Ising model on the strained honeycomb lattice, with J₁, J₂, J₄, W and h

The infinite strained honeycomb lattice has sites (0,0), (0,2), repeated with periods (1,3) and (−1,3), with metric R² = 4x² + y². Each site has a spin σ = ±1, and H = Σ J σᵢσⱼ + Σ W σᵢσⱼσₖ − Σ h σᵢ, counting each pair once, with couplings labelled by symmetry class. W acts on every image of the triangle (1,−1), (0,0), (0,2) (2 per site).

class | R² | example | pairs per site
1 | 4 | (0,0) to (0,2) | 1/2
2 | 5 | (1,−1) to (0,0) | 1
4 | 16 | (0,0) to (2,0) | 1

Bound the ground-state energy per site, E₀, for (J₁, J₂, J₄, W, h) = (−3, 1, 1, −1, 1), (4, 2, 1, 1, 10) and (4, −2, 1, 2, 1).

With spatial averages M = ⟨σ⟩, C = ⟨σᵢσⱼ⟩ and T = ⟨σᵢσⱼσₖ⟩, the energy per site is E = (1/2)J₁C₁ + J₂C₂ + J₄C₄ + 2WT − hM. An inequality that holds in every state of a small cluster can be averaged over all the cluster's symmetry images. That makes it a linear constraint on these moments in any configuration, periodic or not. Below, a, b, c, … are the values on a cluster's sites, in order, and brackets give the classes of their pairs. Each step adds a constraint that the last optimum violates, and minimizes E again. The steps were picked from a wider search, with the final certificate known.

For (−3, 1, 1, −1, 1), E = −M − (3/2)C₁ + C₂ + C₄ − 2T. Term by term, E ≥ −13/2 at the moments (M, C₁, C₂, C₄, T) = (1, 1, −1, −1, 1).
On the pair a (0,0), b (2,0) [in class 4], L₁ = ⟨(1−a)(1−b)⟩ = 1 − 2M + C₄ ≥ 0. It was −2 at the last optimum; now linear programming gives E ≥ −11/2 at (0, 1, −1, −1, 1).
On the triangle a (1,−1), b (0,0), c (2,0) [ab, ac in class 2; bc in 4], ⟨(a+b+c)²⟩ = 3 + 4C₂ + 2C₄ ≥ 1, as the sum is odd, so L₂ = 1 + 2C₂ + C₄ ≥ 0. It was −2; now E ≥ −9/2 at (1, 1, −1, 1, 1).
On (1,−1), (0,0) [in class 2], L₃ = ⟨(1−a)(1−b)⟩ = 1 − 2M + C₂ ≥ 0. It was −2, but (1/3, 1, −1/3, −1/3, 1) still reaches −9/2.
On (1,−1), (0,0), (0,2) [bc in class 1; abc in T], ⟨(1+a)(1−b)(1+c) + (1+a)(1+b)(1−c)⟩ = 2 + 2M − 2C₁ − 2T, so L₄ = 1 + M − C₁ − T ≥ 0. It was −2/3; now E ≥ −7/2 at (1/3, 1/3, −1/3, −1/3, 1).
On (1,−1), (0,0), (0,2) [ab in class 2; abc in T], ⟨(1−a)(1−b)(1−c) + (1+a)(1+b)(1−c)⟩ = 2 − 2M + 2C₂ − 2T, so L₅ = 1 − M + C₂ − T ≥ 0. It was −2/3; now E ≥ −19/6 at (1/3, 1, −1/3, −1/3, 1/3).
The certificate is E + 19/6 = (5/6)L₁ + (1/6)L₂ + (1/6)L₃ + (3/2)L₄ + (1/2)L₅, in which no term is negative. From above, a search of periodic cells suggests σ = −1 only where x ≡ 0 mod 3 (6-site cell). Per cell 0 of 3, 4 of 6 and 4 of 6 pairs are antiparallel, which matches the optimum, so E₀ = −19/6.
Relative to the ordering energy (a uniformly random configuration’s energy minus this one’s), 19/6, the gap went 105%, 74%, 42%, 42%, 11%, 0, and dropping one constraint reopens it to 42% (L₁), 11% (L₂), 42% (L₄) or 11% (L₅). Dropping just L₃ costs nothing. For general couplings the multipliers are (4J₄ + h − 2J₂ − 2W)/6 on L₁, (2J₂ + 2J₄ + 2W − h)/6 on L₂, (2J₂ + 8W + 2h − 3J₁ − 4J₄)/6 on L₃, −J₁/2 on L₄ and (J₁ − 4W)/2 on L₅. Varying h alone, the proof holds for 1/2 ≤ h ≤ 2. Above 2 the structure is beaten by σ = +1 everywhere, with moments (1, 1, 1, 1, 1).

For (4, 2, 1, 1, 10), E = −10M + 2C₁ + 2C₂ + C₄ + 2T. With L₁ to L₅, E ≥ −11 at (1, −1, 1, 1, −1).
On (0,0), (0,2) [in class 1], L₆ = ⟨(1−a)(1−b)⟩ = 1 − 2M + C₁ ≥ 0. It was −2; now E ≥ −7 at (1, 1, 1, 1, −1).
On the sites of L₅, ⟨(1−a)(1+b)(1−c) + (1+a)(1−b)(1−c)⟩ = 2 − 2M − 2C₂ + 2T, so L₇ = 1 − M − C₂ + T ≥ 0. It was −2, but (1/3, −1/3, −1/3, −1/3, −1) still reaches −7.
On a (−1,−1), b (1,−1), c (0,0), d (0,2), add these lines, whose means follow the arrows:
  ab → C₄
  acd + bcd → 2T
Over 2⁴ states the least sum is −1, so L₈ = 1 + C₄ + 2T ≥ 0. It was −4/3; now E ≥ −6 at (1/2, 0, 0, 0, −1/2).
The certificate is E + 6 = (1/4)L₁ + (5/2)L₃ + 2L₆ + (1/2)L₇ + (3/4)L₈. Take σ = −1 only at (0,0), (2,2), with periods (2,6), (−2,6) (8-site cell). Per cell 2 of 4, 4 of 8 and 4 of 8 pairs are antiparallel, which matches the optimum, so E₀ = −6.
Relative to the ordering energy, 6, the gap went 83%, 17%, 17%, 0, and dropping one constraint reopens it to 5.6% (L₁), 83% (L₃), 33% (L₆), 17% (L₇) or 17% (L₈). As C₁ = −(1/4)L₁ − (1/2)L₃ + L₆ − (1/2)L₇ + (1/4)L₈, any configuration within ε of E₀ has −ε ≤ C₁ ≤ (1/2)ε.

For (4, −2, 1, 2, 1), E = −M + 2C₁ − 2C₂ + C₄ + 4T. With L₁ to L₈, E ≥ −6 at (−1, −1, 1, 1, −1).
On the sites of L₄, ⟨(1+a)(1−b)(1−c) + (1+a)(1+b)(1+c)⟩ = 2 + 2M + 2C₁ + 2T, so L₉ = 1 + M + C₁ + T ≥ 0. It was −2; now E ≥ −5 at (0, −1, 1, −1, 0).
On the sites of L₂, (b+c−a)² ≥ 1 gives L₁₀ = 1 − 2C₂ + C₄ ≥ 0. It was −2; now E ≥ −30/7 at (1/7, −5/7, 3/7, −1/7, −3/7).
On the sites of L₈, add:
  a + b − (c + d) → 0
  cd → C₁
  −(ac + bc) → −2C₂
  ab → C₄
  acd + bcd → 2T
Over 2⁴ states the least sum is −2, so L₁₁ = 2 + C₁ − 2C₂ + C₄ + 2T ≥ 0. It was −4/7; now E ≥ −4 at (1/5, −3/5, 1/5, 1/5, −3/5).
On a (1,−3), b (1,−1), c (0,0), d (2,0), e (0,2), f (2,2), add:
  b − (a + e + f) → −2M
  ab + ce + df → 3C₁
  −(bc + bd) → −2C₂
  ef → C₄
  abc + abd + bce + bdf → 4T
Over 2⁶ states the least sum is −4, so L₁₂ = 4 − 2M + 3C₁ − 2C₂ + C₄ + 4T ≥ 0. It was −4/5; now E ≥ −11/3 at (0, −1/3, 1/3, 1/3, −2/3).
The certificate is E + 11/3 = (2/3)L₇ + (1/3)L₈ + (1/2)L₉ + (1/4)L₁₁ + (5/12)L₁₂. Take σ = −1 only where 9x − y ≡ 0, 4, 10, 12, 18, 22 mod 36 (12-site cell). Per cell 4 of 6, 4 of 12 and 4 of 12 pairs are antiparallel, which matches the optimum, so E₀ = −11/3.
Relative to the ordering energy, 11/3, the gap went 64%, 36%, 17%, 9.1%, 0, and dropping one constraint reopens it to 9.1% (L₇), 9.1% (L₈), 9.1% (L₉), 3.0% (L₁₁) or 9.1% (L₁₂). The simpler choice of σ = −1 only where y ≡ 0, 5 mod 9 (6-site cell) has moments (1/3, −1/3, −1/3, 1, −1), so the certificate's nonzero term is L₁₁ = 4/3, and it lies (1/4)·(4/3) = 1/3 above the lower bound.

The searches whose results were kept took 0.4 s.